Free energy of a lattice gas with plaquette interactions

Each site of the infinite square lattice is empty (0) or occupied (1). Every 2×2 block has Boltzmann weight 2 with one particle; 1 with just an adjacent pair or just a diagonal pair; and is otherwise forbidden. Bound κ = lim Z^(1/N), where Z sums these weights on a rectangle of N sites with free boundaries. The free energy per site is −kT ln κ.

Bounds are rounded outwards (lower ones down, upper ones up). Gaps and percentages come from the printed numbers.

Let λₙ and μₙ be the growth factors of Z per row on an open strip and on a cylinder, with rows of n sites. Building Z column by column instead uses a matrix S that is symmetric, because the weights are mirror symmetric. Rayleigh's principle for S, with half of a strip as trial vector, gives κ^(n−m) ≥ λₙ/λₘ for odd m < n, and tr Sⁿ gives κⁿ ≤ μₙ for even n (Calkin–Wilf).

Each growth factor is the top eigenvalue of a transfer matrix T. Rows equivalent under spatial symmetry form one class, as do those joined by a slash, which continue alike. Entry (i, j) sums the weights of all rows of class j that can follow one of class i. Rows that are forbidden, or that nothing can follow, are left out.

Strip of 1, on 0, 1: T = [1 1; 1 1], so λ₁ = 2.
Strip of 2, on 00, 01, 11: T = [0 4 1; 2 2 0; 1 0 0] has the characteristic factor x³ − 2x² − 9x + 2, so λ₂ ≈ 4.0839.
Cylinder of 2, joined both ways round, on 00, 01, 11: T = [0 8 1; 4 2 0; 1 0 0] has the characteristic factor x³ − 2x² − 33x + 2, so μ₂ ≈ 6.8057.
Strip of 3, on 000, 001, 010/101, 011, 111: T = [0 0 8 4 1; 0 4 4 1 0; 4 4 2 0 0; 2 1 0 0 0; 1 0 0 0 0] maps (46, 37, 46, 14, 5) to (429, 346, 424, 129, 46), so 46/5 ≤ λ₃ ≤ 346/37. Numerically, λ₃ ≈ 9.2803.
Cylinder of 3, on 000, 001, 011, 111: T = [0 0 12 1; 0 8 1 0; 4 1 0 0; 1 0 0 0] maps (151, 268, 104, 18) to (1266, 2248, 872, 151), so 1266/151 ≤ μ₃ ≤ 151/18. Numerically, μ₃ ≈ 8.3873.
Strip of 4, on 0000, 0001, 0010, 0011, 0101, 0110, 0111, 1001, 1011, 1111: T = [0 0 0 0 16 4 4 0 8 1; 0 0 8 4 8 2 1 0 2 0; 0 8 4 2 4 0 0 4 1 0; 0 4 2 1 0 0 0 0 0 0; 8 8 4 0 2 0 0 2 0 0; 4 4 0 0 0 0 0 1 0 0; 2 1 0 0 0 0 0 0 0 0; 0 0 8 0 4 1 0 0 0 0; 4 2 1 0 0 0 0 0 0 0; 1 0 0 0 0 0 0 0 0 0] maps (228, 188, 185, 57, 230, 86, 31, 120, 71, 11) to (4727, 3893, 3829, 1179, 4768, 1784, 644, 2486, 1473, 228), so 1179/57 ≤ λ₄ ≤ 644/31. Numerically, λ₄ ≈ 20.719.
Cylinder of 4, on 0000, 0001, 0011, 0101, 0111, 1111: T = [0 0 0 32 16 1; 0 16 8 8 1 0; 0 8 1 0 0 0; 16 16 0 2 0 0; 4 1 0 0 0 0; 1 0 0 0 0 0] maps (154, 89, 24, 136, 23, 5) to (4725, 2727, 736, 4160, 705, 154), so 4160/136 ≤ μ₄ ≤ 154/5. Numerically, μ₄ ≈ 30.632.
Cylinder of 6, on 000000, 000001, 000011, 000101, 000111, 001001, 001011, 001111, 010101, 010111, 011011, 011111, 111111: T = [0 0 0 0 0 0 0 0 128 96 48 24 1; 0 0 0 64 16 0 64 8 32 12 4 1 0; 0 0 16 32 8 0 8 1 0 0 0 0 0; 0 64 32 48 4 16 16 0 8 1 0 0 0; 0 16 8 4 1 0 0 0 0 0 0 0 0; 0 0 0 32 0 32 16 0 8 0 1 0 0; 0 32 4 8 0 4 1 0 0 0 0 0 0; 0 8 1 0 0 0 0 0 0 0 0 0 0; 64 96 0 24 0 12 0 0 2 0 0 0 0; 16 12 0 1 0 0 0 0 0 0 0 0 0; 16 8 0 0 0 1 0 0 0 0 0 0 0; 4 1 0 0 0 0 0 0 0 0 0 0 0; 1 0 0 0 0 0 0 0 0 0 0 0 0], so μ₆ ≈ 145.07.

Each eigenvalue lies between a Rayleigh quotient and the largest ratio (Tv)ᵢ/vᵢ of a positive vector (Collatz–Wielandt), and what follows uses those enclosures unrounded, or the exact values. The table skips some odd n, takes the best m, and gives the least gap so far in ln κ over the estimated entropy, Δ ≈ 0.29 per site.
n | m | κ ≥ | κ ≤ | gap/Δ | time
2 | 1 | 2.0419 | 2.6088 | 84% | <0.01 s
3 | 1 | 2.1541 | – | 66% | <0.01 s
4 | 3 | 2.2325 | 2.3526 | 18% | <0.01 s
5 | 3 | 2.2510 | – | 15% | <0.01 s
6 | 3 | 2.2471 | 2.2923 | 6.3% | <0.01 s
8 | 3 | 2.2499 | 2.2709 | 3.0% | <0.01 s
10 | 3 | 2.2510 | 2.2619 | 1.7% | 0.01 s
12 | 5 | 2.2517 | 2.2578 | 0.93% | 0.03 s
14 | 7 | 2.2522 | 2.2557 | 0.54% | 0.1 s
15 | 13 | 2.2529 | – | 0.43% | 0.1 s
16 | 9 | 2.2525 | 2.2546 | 0.26% | 0.6 s

Parity matters here: λ₃/λ₂ = 2.272 exceeds κ and μ₃^(1/3) = 2.032 is below κ.

Altogether 2.2529 ≤ κ ≤ 2.2546, so 0.81221 ≤ ln κ ≤ 0.81298. Averaging each interaction independently, like Pauling, gives κ ≈ 2 × 7/8 = 1.7500, whose logarithm lies 87% of Δ below the lower bound.